Testing a bound from the variance for a quartic single well

(a) A particle on the line has H = −d²/dx² + V with V = 9x⁴ − x²/4 − x/2 (ħ²/2m = 1). E₀ is its lowest energy. The state ψ = φ = e^(−3x²/2) has mean energy η and variance σ². Let C = η − σ. Prove or refute the claim E₀ ≥ C.
(b) As in (a), with V = 9x⁴ − x²/4 − 2x.
(c) A particle on the line has H = −d²/dx² + V with V = 9x⁴ − x²/4 − 9x (ħ²/2m = 1). The state ψ = φ = e^(−5(x − 1/2)²/2) has mean energy η and variance σ². The rest is as in (a).

Bounds are rounded outwards (lower ones down, upper ones up), energy variances are rounded up, and in the proof C is rounded towards E₀. Gaps and percentages come from the rounded numbers as printed.

(a) For ψ = φ = e^(−3x²/2), (H − 2)ψ = (9x⁴ − 37x²/4 − x/2 + 1)φ. Averaging over the normalized φ², x is Gaussian with mean 0 and variance 1/6, so ⟨x⟩ = 0, ⟨x²⟩ = 1/6, ⟨x³⟩ = 0, ⟨x⁴⟩ = 1/12, ⟨x⁵⟩ = 0, ⟨x⁶⟩ = 5/72 and ⟨x⁸⟩ = 35/432. Then
  (ψ, (H − 2)ψ) = ⟨9x⁴ − 37x²/4 − x/2 + 1⟩ = 3/4 − 37/24 + 1 = 5/24
  ‖(H − 2)ψ‖² = ⟨81x⁸ − 333x⁶/2 − 9x⁵ + 1657x⁴/16 + 37x³/4 − 73x²/4 − x + 1⟩ = 105/16 − 185/16 + 1657/192 − 73/24 + 1 = 305/192
so η = 2 + 5/24 = 53/24 and σ² = 305/192 − (5/24)² = 445/288. So C = 53/24 − √(445/288) = 53/24 − √890/24 < 0.97. Some point of the spectrum lies within σ of η, but it need not be the lowest.

For real W(x), integrating ‖ψ′ + Wψ‖² by parts gives H = A†A + U, with A = d/dx + W and U = V + W′ − W². As A†A ≥ 0, E₀ ≥ inf U, and a number lies under U if the difference can be written with no negative term. With W = ax, U = 9x⁴ − (a² + 1/4)x² − x/2 + a, and inf U is largest near a = 1.96. For W = 2x,
  W′ = 2 and W² = 4x²
  U = 9x⁴ − 17x²/4 − x/2 + 2
  U − 19/16 = 9x⁴ − 17x²/4 − x/2 + 13/16 = 9(x² − 1/4)² + (1/4)(x − 1)² ≥ 0
so E₀ ≥ 19/16 > 1.18. That exceeds C, so the claim is true here. From above, E₀ ≤ η.

So 1.18 ≤ E₀ ≤ 2.21, a gap of 46% of the zero-point energy (2.26). Numerically (uncertified) E₀ ≈ 2.154. On the same scale the lower bound misses it by 43%, and the upper by 2.5%. C ≈ 0.965 lies below the numerical E₀ by 53% of that scale. The next level is near 7.79, against η ≈ 2.21.

(b) For ψ = φ = e^(−3x²/2), (H − 2)ψ = (9x⁴ − 37x²/4 − 2x + 1)φ. Averaging over the normalized φ², x is Gaussian with mean 0 and variance 1/6, so ⟨x⟩ = 0, ⟨x²⟩ = 1/6, ⟨x³⟩ = 0, ⟨x⁴⟩ = 1/12, ⟨x⁵⟩ = 0, ⟨x⁶⟩ = 5/72 and ⟨x⁸⟩ = 35/432. Then
  (ψ, (H − 2)ψ) = ⟨9x⁴ − 37x²/4 − 2x + 1⟩ = 3/4 − 37/24 + 1 = 5/24
  ‖(H − 2)ψ‖² = ⟨81x⁸ − 333x⁶/2 − 36x⁵ + 1657x⁴/16 + 37x³ − 29x²/2 − 4x + 1⟩ = 105/16 − 185/16 + 1657/192 − 29/12 + 1 = 425/192
so η = 2 + 5/24 = 53/24 and σ² = 425/192 − (5/24)² = 625/288. So C = 53/24 − √(625/288) = 53/24 − 25√2/24 < 0.736.

With W = bx + a, U = 9x⁴ − (b² + 1/4)x² − (2ab + 2)x + b − a², and inf U is largest near a = −0.461 and b = 2.17. For W = 2x − 1/2,
  W′ = 2 and W² = 4x² − 2x + 1/4
  U = 9x⁴ − 17x²/4 + 7/4
  U − 7/6 = 9x⁴ − 17x²/4 + 7/12 = 9(x² − 17/72)² + 47/576 ≥ 0
so E₀ ≥ 7/6 > 1.166. That exceeds C, so the claim is true here.

Upper bound. The mean energy of any trial state is at least E₀. Take ψ = φ = e^(−3(x − 1/12)²/2), so that ψ′/φ = 1/4 − 3x. Averaging over the normalized φ², x is Gaussian with mean 1/12 and variance 1/6, so ⟨x⟩ = 1/12, ⟨x²⟩ = 25/144 and ⟨x⁴⟩ = 1873/20736. Then
  kinetic = ⟨9x² − 3x/2 + 1/16⟩ = 25/16 − 1/8 + 1/16 = 3/2
  potential = ⟨9x⁴ − x²/4 − 2x⟩ = 1873/2304 − 25/576 − 1/6 = 463/768
and E₀ ≤ 3/2 + 463/768 = 1615/768 < 2.103.

So 1.166 ≤ E₀ ≤ 2.103, a gap of 35% of the zero-point energy (2.65). Numerically (uncertified) E₀ ≈ 2.0381. On the same scale the lower bound misses it by 33%, and the upper by 2.4%. C ≈ 0.7352 lies below the numerical E₀ by 49% of that scale. The next level is near 7.78, against η ≈ 2.21.

(c) For ψ = φ = e^(−5(x − 1/2)²/2), Hψ = (9x⁴ − 101x²/4 + 16x − 5/4)φ. Averaging over the normalized φ², x is Gaussian with mean 1/2 and variance 1/10, so ⟨x⟩ = 1/2, ⟨x²⟩ = 7/20, ⟨x³⟩ = 11/40, ⟨x⁴⟩ = 97/400, ⟨x⁵⟩ = 37/160, ⟨x⁶⟩ = 379/1600 and ⟨x⁸⟩ = 9421/32000. Then
  (ψ, Hψ) = ⟨9x⁴ − 101x²/4 + 16x − 5/4⟩ = 873/400 − 707/80 + 8 − 5/4 = 19/200
  ‖Hψ‖² = ⟨81x⁸ − 909x⁶/2 + 288x⁵ + 9841x⁴/16 − 808x³ + 2553x²/8 − 40x + 25/16⟩ = 763101/32000 − 344511/3200 + 333/5 + 954577/6400 − 1111/5 + 17871/160 − 20 + 25/16 = 23969/8000
so η = 19/200 and σ² = 23969/8000 − (19/200)² < 2.99. Exactly, σ² = 29871/10000, so C = 19/200 − √(29871/10000) < −1.63.

With W = bx² + a, U = (9 − b²)x⁴ − (2ab + 1/4)x² + (2b − 9)x − a², and inf U is largest near a = −0.601 and b = 3.00. For W = 3x² − 1/2,
  W′ = 6x and W² = 9x⁴ − 3x² + 1/4
  U = 11x²/4 − 3x − 1/4
  U + 47/44 = 11x²/4 − 3x + 9/11 = (11/4)(x − 6/11)² ≥ 0
so E₀ ≥ −47/44 > −1.07. That exceeds C, so the claim is true here. From above, E₀ ≤ η.

So −1.07 ≤ E₀ ≤ 0.10, a gap of 27% of the zero-point energy (4.27). Numerically (uncertified) E₀ ≈ −0.083. On the same scale the lower bound misses it by 23%, and the upper by 4.3%. C ≈ −1.633 lies below the numerical E₀ by 36% of that scale. The next level is near 7.27, against η ≈ 0.0950.